Weighted clusters for a compass-type model on the J₁–J₂ body-centred cubic lattice, K = (−1, −0.4)

Spins 1/2 with Pauli matrices σ = (X, Y, Z) sit on the infinite J₁–J₂ body-centred cubic lattice. Its 3D cell has one site (A), and A(1,0,0) is A shifted by (1,0,0) cells. Each cell's seven bonds form two symmetry classes:
class 1, K₁ = −1: x-bonds A–A(1,0,0), A–A(0,1,0), A–A(0,0,1), A–A(1,1,1) (first neighbours, making a connected net)
class 2, K₂ = −0.4: y-bonds A–A(1,1,0), A–A(1,0,1), A–A(0,1,1) (second neighbours, making separate nets)
H = Σ K σᵞᵢσᵞⱼ counts each bond once. Here γ is the bond's own axis. Bound the ground-state energy per site, e.

Bounds are rounded outwards (lower ones down, upper ones up), and a tiny safety margin can shift even round values. Gaps and percentages come from the printed numbers.

Let k₁, k₂ be the means of ⟨σᵞσᵞ⟩ over each class. Then e = −4k₁ − 1.2 k₂. A site's half of its bonds splits by axis into anticommuting sums, with norms (4, 1.2) at A. Their squares add, so e ≥ −√(4² + 1.2²) ≥ −4.1762.

Any state bounds e from above. These repeat a unit along the given cell vectors, perhaps with commuting or disjoint gates on top, so that interval arithmetic can evaluate them on the infinite lattice.
optimized unit | repeated by | e ≤
one unentangled spin | (1,0,0) (0,1,0) (0,0,1) | −4 + 10⁻⁶
one spin with 7 commuting gates exp(−iθSᶻSᶻ), one a bond, in local axes | (1,0,0) (0,1,0) (0,0,1) | −4.0149
one 16-site cluster | (3,2,2) (1,0,−2) (0,2,0) | −4.0062
one 16-site cluster joined by four 4-site gates | (3,2,2) (1,0,−2) (0,2,0) | −4.0081

For Anderson's cluster bound, spread one cell's total couplings, −4 for k₁ and −1.2 for k₂, over the matching terms in a cluster, to make an operator W. Averaged over its symmetry copies, ⟨W⟩ = e in the ground state, so e ≥ λ for its lowest eigenvalue λ. The weights can be tuned, and other terms added with weights that cancel over equivalent places, since neither changes that average. These are six of 50 clusters tried with tuned weights, each the best trade-off of bound and simplicity in its size range, except IV, picked as a weaker contrast:
I, a triangle with two of its 25 neighbours: A, A(1,0,0), A(0,0,−1), A(1,1,0), A(0,−1,−1)
II, a triangle with four of its 25 neighbours: A, A(1,0,0), A(0,0,−1), A(1,1,0), A(0,−1,−1), A(1,0,1), A(−1,0,−1)
III, a class-1 bond with six of its 20 neighbours: A, A(1,0,0), A(0,−1,0), A(0,0,−1), A(1,1,0), A(1,0,1), A(0,−1,−1), A(1,1,1)
IV, A with eight of its 14 neighbours: A, A(1,0,0), A(−1,0,0), A(0,1,0), A(0,−1,0), A(0,0,1), A(0,0,−1), A(1,1,1), A(−1,−1,−1)
V, a class-1 bond with eight of its 20 neighbours: A, A(1,0,0), A(−1,0,0), A(2,0,0), A(0,−1,0), A(0,0,−1), A(1,1,0), A(1,0,1), A(0,−1,−1), A(1,1,1)
VI, a class-2 square with ten of its 34 neighbours: A, A(1,1,0), A(1,0,−1), A(0,−1,−1), A(1,0,0), A(0,0,−1), A(0,1,0), A(0,−1,0), A(2,1,0), A(1,1,1), A(1,1,−1), A(1,−1,−1), A(−1,−1,−1), A(0,−1,−2)

The table has certified lower bounds on e, with the number of free weights in brackets. The gap is from a row's best bound to the best trial state's energy, relative to that energy's magnitude, 4.0149.
cluster | sites | bonds by class | equal weights | tuned weights | added pair terms | added four-site terms | gap | seconds
I | 5 | 6+3 | −4.0816 | −4.0699 (2) | −4.0515 (6) | −4.0494 (12) | 0.86% | 0.1
II | 7 | 8+5 | −4.0759 | −4.0435 (4) | −4.0260 (15) | −4.0256 (60) | 0.27% | 0.7
III | 8 | 13+6 | −4.0564 | −4.0339 (2) | −4.0339 (6) | −4.0339 (30) | 0.47% | 0.8
IV | 9 | 8+12 | −4.0622 | none free | none free | none free | 1.2% | 0.1
V | 10 | 15+6 | −4.0569 | −4.0337 (3) | −4.0320 (15) | −4.0319 (105) | 0.42% | 5
VI | 14 | 24+17 | −4.0424 | −4.0279 (4) | −4.0185 (18) | not run | 0.090% | 14
On VI, tuned weights close 53% of the gap from −4.0424 and added pair terms 34%. The 7 sites of II beat the 9 of IV by 0.0366.

Number the sites of III from 1 to 8. Each row's terms share its weight evenly.
for | terms | equal weight | mean in a ground state of that W | tuned weight
k₁ | 1–2 | −4/13 | 0.974 | −1.658
k₁ | 1–3, 1–4, 1–8, 2–5, 2–6, 2–7 | −24/13 | 0.982 | −3.978
k₁ | 3–6, 3–7, 4–5, 4–7, 5–8, 6–8 | −24/13 | 0.991 | 1.636
k₂ | 1–5, 1–6, 1–7, 2–3, 2–4, 2–8 | −1.2 | 0.095 | −1.2
Equal weights let k₁ be 0.974 on 1–2 but 0.991 on the equivalent 3–6. Tuning gives these two terms the weights −1.7 and 0.27, and both means become 0.990 in a mixture of the tuned W's lowest states. With these rounded weights, interval Cholesky factorization proves W ≥ −4.0341, so e ≥ −4.0341. The table's −4.0339 comes from a separate certificate, with the weights tuned to seven decimals.

The best lower bound is the table's entry for VI with added pair terms, whose certificate isn't printed. So −4.0185 ≤ e ≤ −4.0149, which is 0.0149 to 0.0185 below the unentangled state's −4.
uncertified mean | optimum of cluster VI | best trial state | difference × coefficient in e
k₁ | 0.9952 | 0.9963 | −0.0044
k₂ | 0.0314 | 0.0249 | 0.0078
The last column adds up to 0.0034, which differs from cluster VI's gap of 0.0036 owing to rounding.

Retuning cluster V, without added terms, at other values of K₂ gives these bounds, beside its uncertified means:
K₂ | e ≥ | k₁ | k₂
−1 | −4.2808 | 0.88 | 0.25
−0.8 | −4.1592 | 0.94 | 0.16
−0.6 | −4.0816 | 0.97 | 0.10
−0.2 | −4.0080 | 1.00 | 0.03
0 | −4.0001 | 1.00 | 0.00
0.4 | −4.0337 | 0.99 | −0.06
Used as a trial state at another K₂, the original ground state has energy e + (3k₂)(K₂ + 0.4), which can't be below that row's bound. Since e ≤ −4.0149, K₂ = 0 gives k₂ ≥ (−4.0001 + 4.0149)/1.2 ≥ 0.012 and K₂ = −0.6 gives k₂ ≤ (−4.0816 + 4.0149)/(−0.6) ≤ 0.112.